Closed-walk bounds for the Γ-matrix Kitaev model on a partly bond-decorated ruby lattice, K = (2, 1)

Spins 3/2, each with five anticommuting Hermitian matrices Γ that square to 1, sit on the infinite ruby lattice with an extra site on each bond of one kind. Its 2D cell has twelve sites (A1 to A6, B1 to B6), and A6(0,1) is A6 shifted by (0,1) cells. Each cell's 18 bonds form two symmetry classes:
class 1, K₁ = 2: A1–B1, A1–B2, A2–B3, A2–B4, A3–B2, A3–B6, A4–B4, A4–B5, A5–B1, A5–B6, A6–B3, A6–B5 (making hexagons)
class 2, K₂ = 1: A1–A2, A1–A6(0,1), A2–A3(−1,0), A3–A4(0,1), A4–A5, A5–A6(1,0) (original bonds, making hexagons)
A site uses a different Γ for each of its bonds in H = Σ K ΓᵢΓⱼ. Bound the ground-state energy per site, e, without assuming a flux sector.

Bounds are rounded outwards (lower ones down, upper ones up). Gaps come from the printed bounds.

Kitaev's mapping turns H into free Majorana fermions with conserved bond signs uᵢⱼ = −uⱼᵢ = ±1. For the best signs, e = −⟨|ε|⟩/2, averaged over the eigenvalues ε of Mᵢⱼ = iKuᵢⱼ. Row sums show |ε| ≤ 6. The moments μₙ = ⟨εⁿ⟩ count closed walks, and odd loops cancel against their reverses. Let w₁, w₂, w₃, w₄, w₅, w₆, w₇ be the mean product of iu around these loops, from −1 (π flux) to 1:
w₁: A1–B1–A5–B6–A3–B2, two hexagons a cell
w₂: A1–A2–B4–A4–A5–B1, three hexagons a cell
w₃: A1–A2–A3(−1,0)–A4(−1,1)–A5(−1,1)–A6(0,1), one hexagon a cell
w₄: A1–A2–B4–A4–A5–B6–A3–B2, six octagons a cell
w₅: A1–A2–B3–A6–B5–A4–A5–B6–A3–B2, three decagons a cell
w₆: A1–A2–B4–A4–A5–B6–A3–A4(0,1)–B5(0,1)–A6(0,1), six decagons a cell
w₇: A1–B1–A5–A4–B4–A2–A3(−1,0)–A4(−1,1)–A5(−1,1)–A6(0,1), six decagons a cell
With ΣK² = 10 at A1 and 8 at B1,
  μ₂ = 9
  μ₄ = 131
  μ₆ = 2202 + 128w₁ + 48w₂ + w₃
  μ₈ = 39843 + 5120w₁ + 2432w₂ + 72w₃ + 512w₄
  μ₁₀ = 754414 + 149760w₁ + 84240w₂ + 3245w₃ + 30720w₄ + 1280w₅ + 640w₆ + 160w₇

Cauchy–Schwarz gives e ≥ −√μ₂/2 ≥ −1.5000. An even polynomial that touches t = |ε| from above at 2 and 9/2 uses more:
  66420 + 26365t² − 920t⁴ + 16t⁶ − 79092t = (t − 2)²(2t − 9)²(205 + 52t + 4t²) ≥ 0.
Averaging gives 79092⟨|ε|⟩ ≤ 218417 + 2048w₁ + 768w₂ + 16w₃, which is at most 221249, at w₁ = 1, w₂ = 1 and w₃ = 1. So e ≥ −221249/158184 > −1.3987.

For a trial sector, take u = 1 along each bond as listed, but −1 on A2–B3 and A4–B4, repeated in every cell. Then w₁ = 1, w₂ = 1, w₃ = 1, w₄ = 1, w₅ = 1, w₆ = 1 and w₇ = 1, and this sector has μ₄ = 131 and μ₆ = 2379. Hölder's inequality gives e ≤ −√(μ₂³/μ₄)/2 ≤ −1.1795, and polynomials under |ε| of degree 8, 12, 16 and 60 give −1.3227, −1.3603, −1.3755 and −1.3825. An uncertified band sum is −1.3826.

Any even polynomial above |ε| on [0, 6] bounds e from below once every loop is given its worst flux. A linear program picks one of each degree, and Sturm's theorem checks it. An entry keeps the bound of an earlier polynomial, of the same or a lower degree, where that is higher. The last two columns describe the uncertified optimum, and like the gap they use the loop relations.
degree | loop types | e ≥ | with loop relations | relative gap to −1.3825 | touches at t | w₁, w₂, w₃, w₄
2 | 0 | −1.5000 | −1.5000 | 8.5% | 3.0 | –
4 | 0 | −1.4436 | −1.4436 | 4.4% | 2.7, 6.0 | –
6 | 3 | −1.3984 | −1.3984 | 1.2% | 2.1, 4.4 | 1, 1, 1
8 | 4 | −1.3960 | −1.3932 | 0.77% | 2.0, 4.2, 6.0 | 1, 1, 1, 1
10 | 7 | −1.3932 | −1.3858 | 0.24% | 1.7, 3.4, 4.8 | 1, 1, 1, 1
12 | 13 | −1.3932 | −1.3847 | 0.16% | 1.6, 3.2, 4.7, 6.0 | 1, 1, 1, 1
14 | 31 | −1.3932 | −1.3833 | 0.058% | 1.5, 2.9, 4.2, 4.9 | 1, 1, 1, 1
16 | 70 | −1.3931 | −1.3831 | 0.043% | 1.5, 2.8, 4.1, 4.9, 6.0 | 1, 1, 1, 1
18 | 195 | −1.3931 | −1.3828 | 0.022% | 1.5, 2.6, 3.6, 4.5, 5.0 | 1, 1, 1, 1
Loops of types 1 and 2 merge into one of type 4, whose sign is their product. That relation requires w₁ + w₂ − w₄ ≤ 1. Without the relations, the optimum at degree 8 has w₁ = 1, w₂ = 1 and w₄ = −1, which makes the left side 3.

The best lower bound is the table's entry for degree 18 with loop relations, from a separate polynomial that isn't printed. So −1.3828 ≤ e ≤ −1.3825. At degree 18 with the loop relations, w₁ ≤ 0.98 would force e ≥ −1.3822, so over 99% of those hexagons have zero flux; and w₂ ≤ 0.62 would force e ≥ −1.3824, so over 81% of those hexagons have zero flux. Only w₁, w₂ and w₃ were tested in this way.